CO₂²¹⁺ as a scalene triangle: a two-sided bound from Temple's inequality, with the next level bounded by Sturmians

An electron moves around these fixed nuclei, with positions (x, y, z) in bohr:
  1: charge 6 at (−0.109, 0.01, 0)
  2: charge 8 at (0.006, 0.09, 0)
  3: charge 8 at (0.04, −0.094, 0)
E is the ground-state energy. In atomic units, without the constant repulsion between the nuclei, H = −∇²/2 + V, where V is the sum over the nuclei of −(charge)/(distance from the nucleus). Write Δ for ∇².
A variational calculation with many Gaussians gives E ≈ −121.85 (computed). It guides the search, but the proof does not rely on it. The task is to bound E from both sides, without a basis set. Proved bounds are rounded outwards at each step, and the window comes from the printed bounds.

Let E₁ be the next level among states that are even in z, as the lowest one is. On these states (H − E)(H − E₁) ≥ 0, as no level lies between. For a trial state with mean ⟨H⟩ < E₁ and variance σ² = ⟨H²⟩ − ⟨H⟩², that gives
  ⟨H⟩ − σ²/(E₁ − ⟨H⟩) ≤ E ≤ ⟨H⟩ (Temple's inequality).
E₁ may be replaced by a proved lower bound that is still above ⟨H⟩, but not by a variational estimate, which is too high. So first bound E₁ from below.

Let T = (k² − ∇²)/2. By the Birman–Schwinger principle, H has as many levels below −k²/2 as −kT⁻¹V has eigenvalues above k. For one nucleus of charge Z, that operator's eigenvalues are Z/n, and its eigenfunctions are the Sturmians of shell n, which are hydrogen-like orbitals that all have the exponent k. Keep the shells n ≤ N on each nucleus, and raise its other eigenvalues to Z/(N + 1). In the inner product ⟨f|T|g⟩, that gives
  −kT⁻¹V ≤ C + F,
where the number C is the sum of Z/(N + 1) over the nuclei, and F is the sum of Z(1/n − 1/(N + 1)) times the projection on each shell that is kept. F has finite rank, so its eigenvalues are those of a small matrix of the Sturmians' overlaps. These are polynomials times exponentials, such as (1 + kR) exp(−kR) for two 1s Sturmians a distance R apart. If C plus F's second largest eigenvalue on these states is at most k, then E₁ ≥ −k²/2. Each step tries one more shell on each group of nuclei, up to N = 3, and keeps the best if it gains enough. Here are the smallest such k, rounded up, as shells are added, where N is listed for the groups of nuclei {1}, {2} and {3}:
  N | size of the matrix | C | k | F's two largest eigenvalues | −k²/2, rounded down
  1, 1, 1 | 3 | 11.000 | 14.1 | 5.998, 3.038 | −99.41
  2, 1, 1 | 6 | 10.000 | 13.3 | 7.056, 3.299 | −88.45 (kept)
  1, 2, 1 | 6 | 9.667 | 13.4 | 7.362, 3.706 | −89.78
  1, 1, 2 | 6 | 9.667 | 13.7 | 7.159, 3.990 | −93.85
  3, 1, 1 | 12 | 9.500 | 13.2 | 7.546, 3.661 | −87.12
  2, 2, 1 | 9 | 8.667 | 12.7 | 8.458, 3.999 | −80.65 (kept)
  2, 1, 2 | 9 | 8.667 | 13 | 8.237, 4.248 | −84.50
  3, 2, 1 | 15 | 8.167 | 12.6 | 8.960, 4.365 | −79.38
  2, 3, 1 | 15 | 8.000 | 12.6 | 9.131, 4.584 | −79.38
  2, 2, 2 | 12 | 7.333 | 12.2 | 9.748, 4.798 | −74.42 (kept)
  3, 2, 2 | 18 | 6.833 | 12 | 10.303, 5.160 | −72.00 (kept)
  2, 3, 2 | 18 | 6.667 | 12 | 10.469, 5.328 | −72.00
  2, 2, 3 | 18 | 6.667 | 12.1 | 10.414, 5.379 | −73.21
One more step, not shown, raises the bound by less than 5% of its distance from the computed E, so it is not kept. At k = 12, the condition was verified in interval arithmetic, which proves E₁ ≥ −72.

Terms that are alike share a coefficient, and are written as sums:
  Σ is over all the nuclei
  Σ_A is over nucleus 1
  Σ_B is over nucleus 2
  Σ_C is over nucleus 3
  Σ_K is over the pair (1, 2), 0.14 apart
  Σ_L is over the pair (1, 3), 0.18 apart
  Σ_M is over the pair (2, 3), 0.19 apart
  Σ_T is over the triple (1, 2, 3)
Inside a sum, a, b and d are the electron's distances from the first, second and third nucleus. So |∇a| = 1 and Δa = 2/a, and c = ∇a·∇b is the cosine of the angle between the directions to the two nuclei. Also r² = x² + y² + z².

Now take ψ = P, with P a combination of Slater-like functions, so that Hψ = VP − ΔP/2. The variance is the mean square of Hψ/ψ − ⟨H⟩, the deviation of the local energy. The tables of regions show where that is large, but do not steer the search. Each round scans a fixed list of functions, with exponents and constants sized from the variational calculation, skipping any that are nearly combinations of those in use. Of the candidates that do not raise ⟨H⟩ too far, it keeps the one that gives the least σ². The others shown are sampled afterwards, favouring a low σ² or ⟨H⟩ but leaving out near-ties with the one kept. These rounds are only computed, and the last state is then treated rigorously.

Using the computed E, draw an exponent at random near 0.9√(−2E), and round it. Start with equal orbitals on all the nuclei, P = Σ(exp(−14a)).
Then ⟨H⟩ ≈ −118 and σ² ≈ 2800. Temple's correction is about 2800/46 ≈ 61.

Round 1. The variance comes from these regions:
  region | probability | share of σ² | mean deviation there
  within 0.05 of nucleus 1 | 5% | 45% | 90
  within 0.05 of nucleus 2 | 5% | 16% | 41
  within 0.05 of nucleus 3 | 5% | 23% | 70
  in between | 79% | 16% | −12
  over 0.2 from every nucleus | 6% | under 0.5% | −2
Some of the candidates have these Laplacians:
  f = exp(−20√(0.05 + r²)), Δf = (400r²/(0.05 + r²) + 20r²/((0.05 + r²)√(0.05 + r²)) − 60/√(0.05 + r²)) exp(−20√(0.05 + r²)).
  f = r² exp(−14√(0.02 + r²)), Δf = (6 + 196r⁴/(0.02 + r²) + 14r⁴/((0.02 + r²)√(0.02 + r²)) − 98r²/√(0.02 + r²)) exp(−14√(0.02 + r²)).
  f = Σ_B(exp(−40a)), Δf = Σ_B((1600 − 80/a) exp(−40a)).
With the coefficients that minimize σ² for each of the 90 candidates, the results include:
  function | its coefficient | ⟨H⟩ | σ²
  exp(−20√(0.05 + r²)) | 78 | −121.36 | 197
  r² exp(−14√(0.02 + r²)) | 140 | −107.50 | 1750
  Σ_T(exp(−4.7a − 4.7b − 4.7d)) | 8.3 | −121.34 | 134
  Σ_B(exp(−40a)) | −0.17 | −118.52 | 2360
Keep Σ_T(exp(−4.7a − 4.7b − 4.7d)). Rounded, P = Σ(exp(−14a)) + 8 Σ_T(exp(−4.7a − 4.7b − 4.7d)).
Then ⟨H⟩ ≈ −121.3 and σ² ≈ 130. Temple's correction is about 130/49 ≈ 2.7.

Round 2. The variance comes from these regions:
  region | probability | share of σ² | mean deviation there
  within 0.05 of nucleus 1 | 5% | 57% | 29
  within 0.05 of nucleus 2 | 4% | 16% | −19
  within 0.05 of nucleus 3 | 3% | 2% | −7
  in between | 82% | 25% | within ±0.5
  over 0.2 from every nucleus | 6% | under 0.5% | 2.5
Some of the candidates have these Laplacians:
  f = Σ_K(exp(−14b)/(0.3 + a)), Δf = Σ_K((−28/(b(0.3 + a)) + 196/(0.3 + a) − 2/(a(0.3 + a)²) + 28c/(0.3 + a)² + 2/(0.3 + a)³) exp(−14b)).
  f = Σ_L(exp(−14a)/(0.3 + b)), Δf = Σ_L((−28/(a(0.3 + b)) + 196/(0.3 + b) − 2/(b(0.3 + b)²) + 28c/(0.3 + b)² + 2/(0.3 + b)³) exp(−14a)).
  f = x² exp(−20√(0.02 + r²)), Δf = (2 + 400r²x²/(0.02 + r²) + 20r²x²/((0.02 + r²)√(0.02 + r²)) − 140x²/√(0.02 + r²)) exp(−20√(0.02 + r²)).
  f = Σ_A(exp(−14a)/(0.3 + a)), Δf = Σ_A((−28/(a(0.3 + a)) + 196/(0.3 + a) − 2/(a(0.3 + a)²) + 28/(0.3 + a)² + 2/(0.3 + a)³) exp(−14a)).
  f = Σ_M(exp(−2.8a − 11.2b)), Δf = Σ_M((−5.6/a − 22.4/b + 7.84(17 + 8c)) exp(−2.8a − 11.2b)).
With the coefficients that minimize σ² for each of the 89 candidates, the results include:
  function | its coefficient | ⟨H⟩ | σ²
  Σ_K(exp(−14b)/(0.3 + a)) | 0.31 | −121.51 | 83.6
  Σ_L(exp(−14a)/(0.3 + b)) | −0.29 | −121.76 | 21.9
  x² exp(−20√(0.02 + r²)) | no gain (meaning under about 1%)
  Σ_A(exp(−14a)/(0.3 + a)) | −0.14 | −121.71 | 30.1
  Σ_M(exp(−2.8a − 11.2b)) | 0.87 | −121.38 | 114
Keep Σ_L(exp(−14a)/(0.3 + b)). Rounded, P = Σ(exp(−14a)) + 6.5 Σ_T(exp(−4.7a − 4.7b − 4.7d)) − 0.3 Σ_L(exp(−14a)/(0.3 + b)).
Then ⟨H⟩ ≈ −121.77 and σ² ≈ 22. Temple's correction is about 22/50 ≈ 0.44.

Round 3. The variance comes from these regions:
  region | probability | share of σ² | mean deviation there
  within 0.05 of nucleus 1 | 3% | 4% | −1.5
  within 0.05 of nucleus 2 | 5% | 8% | −5
  within 0.05 of nucleus 3 | 4% | 26% | 5
  in between | 82% | 56% | −0.2
  over 0.2 from every nucleus | 6% | 6% | 3.9
Some of the candidates have these Laplacians:
  f = Σ_L((b² − a²) exp(−40b)), Δf = Σ_L((80a²/b − 240b − 1600a² + 160ac + 1600b²) exp(−40b)).
  f = Σ_C(exp(−14a)/(0.1 + a)), Δf = Σ_C((−28/(a(0.1 + a)) + 196/(0.1 + a) − 2/(a(0.1 + a)²) + 28/(0.1 + a)² + 2/(0.1 + a)³) exp(−14a)).
  f = Σ_L((a − b) exp(−14a)), Δf = Σ_L((2/a − 2/b − 56 + 28b/a + 196a − 196b + 28c) exp(−14a)).
  f = Σ_M((b − a) exp(−14b)), Δf = Σ_M((−2/a + 2/b − 56 + 28a/b − 196a + 196b + 28c) exp(−14b)).
  f = Σ_M(exp(−14a)/(0.1 + b)), Δf = Σ_M((−28/(a(0.1 + b)) + 196/(0.1 + b) − 2/(b(0.1 + b)²) + 28c/(0.1 + b)² + 2/(0.1 + b)³) exp(−14a)).
  f = Σ_L(a exp(−14b)), Δf = Σ_L((2/a − 28a/b + 196a − 28c) exp(−14b)).
With the coefficients that minimize σ² for each of the 88 candidates, the results include:
  function | its coefficient | ⟨H⟩ | σ²
  Σ_L((b² − a²) exp(−40b)) | 1.9 | −121.78 | 14.4
  Σ_C(exp(−14a)/(0.1 + a)) | −0.012 | −121.79 | 13.4
  Σ_L((a − b) exp(−14a)) | −0.60 | −121.77 | 20.7
  Σ_M((b − a) exp(−14b)) | 0.67 | −121.80 | 15.2
  Σ_M(exp(−14a)/(0.1 + b)) | 0.019 | −121.77 | 21.2
  Σ_L(a exp(−14b)) | −0.50 | −121.78 | 20.1
Keep Σ_C(exp(−14a)/(0.1 + a)). Rounded, P = Σ(exp(−14a)) + 5.7 Σ_T(exp(−4.7a − 4.7b − 4.7d)) − 0.3 Σ_L(exp(−14a)/(0.3 + b)) − 0.012 Σ_C(exp(−14a)/(0.1 + a)).
Then ⟨H⟩ ≈ −121.80 and σ² ≈ 14. Temple's correction is about 14/50 ≈ 0.28.

Round 4. The variance comes from these regions:
  region | probability | share of σ² | mean deviation there
  within 0.05 of nucleus 1 | 4% | 3% | −0.8
  within 0.05 of nucleus 2 | 5% | 21% | within ±0.5
  within 0.05 of nucleus 3 | 3% | 1% | 0.6
  in between | 82% | 65% | −0.3
  over 0.2 from every nucleus | 6% | 10% | 4.2
Some of the candidates have these Laplacians:
  f = Σ_A(a² exp(−20a)), Δf = Σ_A((6 − 120a + 400a²) exp(−20a)).
  f = Σ_K((b² − a²) exp(−20b)), Δf = Σ_K((40a²/b − 120b − 400a² + 80ac + 400b²) exp(−20b)).
  f = y exp(−14√(0.02 + r²))/(0.02 + r²), Δf = (−70y/((0.02 + r²)√(0.02 + r²)) − 10y/(0.02 + r²)² + 196r²y/(0.02 + r²)² + 70r²y/((0.02 + r²)²√(0.02 + r²)) + 8r²y/(0.02 + r²)³) exp(−14√(0.02 + r²)).
  f = Σ_B(a exp(−20a)), Δf = Σ_B((2/a − 80 + 400a) exp(−20a)).
  f = Σ_K((b² − a²) exp(−40b)), Δf = Σ_K((80a²/b − 240b − 1600a² + 160ac + 1600b²) exp(−40b)).
With the coefficients that minimize σ² for each of the 87 candidates, the results include:
  function | its coefficient | ⟨H⟩ | σ²
  Σ_A(a² exp(−20a)) | no gain
  Σ_K((b² − a²) exp(−20b)) | 1.5 | −121.791 | 13.1
  y exp(−14√(0.02 + r²))/(0.02 + r²) | 0.077 | −121.807 | 12.1
  Σ_B(a exp(−20a)) | 1.7 | −121.817 | 7.16
  Σ_K((b² − a²) exp(−40b)) | 2.4 | −121.804 | 9.50
Keep Σ_B(a exp(−20a)). Rounded, P = Σ(exp(−14a)) + 5 Σ_T(exp(−4.7a − 4.7b − 4.7d)) − 0.3 Σ_L(exp(−14a)/(0.3 + b)) − 0.015 Σ_C(exp(−14a)/(0.1 + a)) + 1.7 Σ_B(a exp(−20a)).
Then ⟨H⟩ ≈ −121.82 and σ² ≈ 7.2. Temple's correction is about 7.2/50 ≈ 0.14.

Round 5. The variance comes from these regions:
  region | probability | share of σ² | mean deviation there
  within 0.05 of nucleus 1 | 4% | 6% | −1.7
  within 0.05 of nucleus 2 | 5% | 3% | −0.1
  within 0.05 of nucleus 3 | 3% | 3% | 1.2
  in between | 82% | 69% | −0.3
  over 0.2 from every nucleus | 6% | 19% | 4.0
Some of the candidates have these Laplacians:
  f = r² exp(−14√(0.05 + r²)), Δf = (6 + 196r⁴/(0.05 + r²) + 14r⁴/((0.05 + r²)√(0.05 + r²)) − 98r²/√(0.05 + r²)) exp(−14√(0.05 + r²)).
  f = Σ_C(a³ exp(−14a)), Δf = Σ_C((12a − 112a² + 196a³) exp(−14a)).
  f = Σ_M(b exp(−14a)), Δf = Σ_M((2/b − 28b/a + 196b − 28c) exp(−14a)).
  f = Σ_K((b − a) exp(−14b)), Δf = Σ_K((−2/a + 2/b − 56 + 28a/b − 196a + 196b + 28c) exp(−14b)).
  f = Σ_K(exp(−11.2a − 2.8b)), Δf = Σ_K((−22.4/a − 5.6/b + 7.84(17 + 8c)) exp(−11.2a − 2.8b)).
With the coefficients that minimize σ² for each of the 86 candidates, the results include:
  function | its coefficient | ⟨H⟩ | σ²
  r² exp(−14√(0.05 + r²)) | −11 | −121.835 | 5.84
  Σ_C(a³ exp(−14a)) | −11 | −121.831 | 6.17
  Σ_M(b exp(−14a)) | no gain
  Σ_K((b − a) exp(−14b)) | −0.18 | −121.819 | 7.05
  Σ_M((b − a) exp(−14b)) | 0.38 | −121.821 | 6.72
  Σ_K(exp(−11.2a − 2.8b)) | no gain
Keep r² exp(−14√(0.05 + r²)). Rounded, P = Σ(exp(−14a)) + 5 Σ_T(exp(−4.7a − 4.7b − 4.7d)) − 0.3 Σ_L(exp(−14a)/(0.3 + b)) − 0.016 Σ_C(exp(−14a)/(0.1 + a)) + 1.7 Σ_B(a exp(−20a)) − 10r² exp(−14√(0.05 + r²)).
Then ⟨H⟩ ≈ −121.83 and σ² ≈ 6.0. Temple's correction is about 6.0/50 ≈ 0.12.

Round 6. The variance comes from these regions:
  region | probability | share of σ² | mean deviation there
  within 0.05 of nucleus 1 | 4% | 7% | −1.0
  within 0.05 of nucleus 2 | 5% | 4% | 0.6
  within 0.05 of nucleus 3 | 3% | 6% | 1.1
  in between | 82% | 80% | −0.1
  over 0.2 from every nucleus | 6% | 3% | 1.1
Some of the candidates have these Laplacians:
  f = Σ_B(exp(−14a)), Δf = Σ_B((196 − 28/a) exp(−14a)).
  f = Σ_C(exp(−14a)/(0.3 + a)), Δf = Σ_C((−28/(a(0.3 + a)) + 196/(0.3 + a) − 2/(a(0.3 + a)²) + 28/(0.3 + a)² + 2/(0.3 + a)³) exp(−14a)).
  f = Σ_M((a + b) exp(−7a − 7b)), Δf = Σ_M((2/a + 2/b − 56 − 14a/b − 14b/a + 98a + 98b − 28c + 98ac + 98bc) exp(−7a − 7b)).
  f = y² exp(−14√(0.02 + r²))/(0.02 + r²), Δf = (2/(0.02 + r²) − 98y²/((0.02 + r²)√(0.02 + r²)) − 14y²/(0.02 + r²)² + 196r²y²/(0.02 + r²)² + 70r²y²/((0.02 + r²)²√(0.02 + r²)) + 8r²y²/(0.02 + r²)³) exp(−14√(0.02 + r²)).
  f = x² exp(−14√(0.02 + r²))/(0.02 + r²), Δf = (2/(0.02 + r²) − 98x²/((0.02 + r²)√(0.02 + r²)) − 14x²/(0.02 + r²)² + 196r²x²/(0.02 + r²)² + 70r²x²/((0.02 + r²)²√(0.02 + r²)) + 8r²x²/(0.02 + r²)³) exp(−14√(0.02 + r²)).
With the coefficients that minimize σ² for each of the 85 candidates, the results include:
  function | its coefficient | ⟨H⟩ | σ²
  Σ_B(exp(−14a)) | no gain
  exp(−20√(0.05 + r²)) | 7.8 | −121.838 | 4.60
  Σ_C(exp(−14a)/(0.3 + a)) | −0.019 | −121.835 | 5.73
  Σ_M((a + b) exp(−7a − 7b)) | 1.1 | −121.836 | 4.40
  y² exp(−14√(0.02 + r²))/(0.02 + r²) | 0.18 | −121.834 | 5.76
  x² exp(−14√(0.02 + r²))/(0.02 + r²) | 0.59 | −121.838 | 4.23
Keep x² exp(−14√(0.02 + r²))/(0.02 + r²). Rounded, P = Σ(exp(−14a)) + 4.8 Σ_T(exp(−4.7a − 4.7b − 4.7d)) − 0.3 Σ_L(exp(−14a)/(0.3 + b)) − 0.016 Σ_C(exp(−14a)/(0.1 + a)) + 1.8 Σ_B(a exp(−20a)) − 14r² exp(−14√(0.05 + r²)) + 0.6x² exp(−14√(0.02 + r²))/(0.02 + r²).
Then ⟨H⟩ ≈ −121.837 and σ² ≈ 4.3. Temple's correction is about 4.3/50 ≈ 0.086.
One more round still finds a gain, but only six rounds were planned, so stop here.

For the last state kept, integration with interval arithmetic on boxes, with separate bounds at the nuclei and far away, gives −121.8445 ≤ ⟨H⟩ ≤ −121.8302 and σ² ≤ 4.31. Temple's correction is at most 4.31/49.8 ≤ 0.0866, which proves −121.9311 ≤ E ≤ −121.8302, a window of 0.10.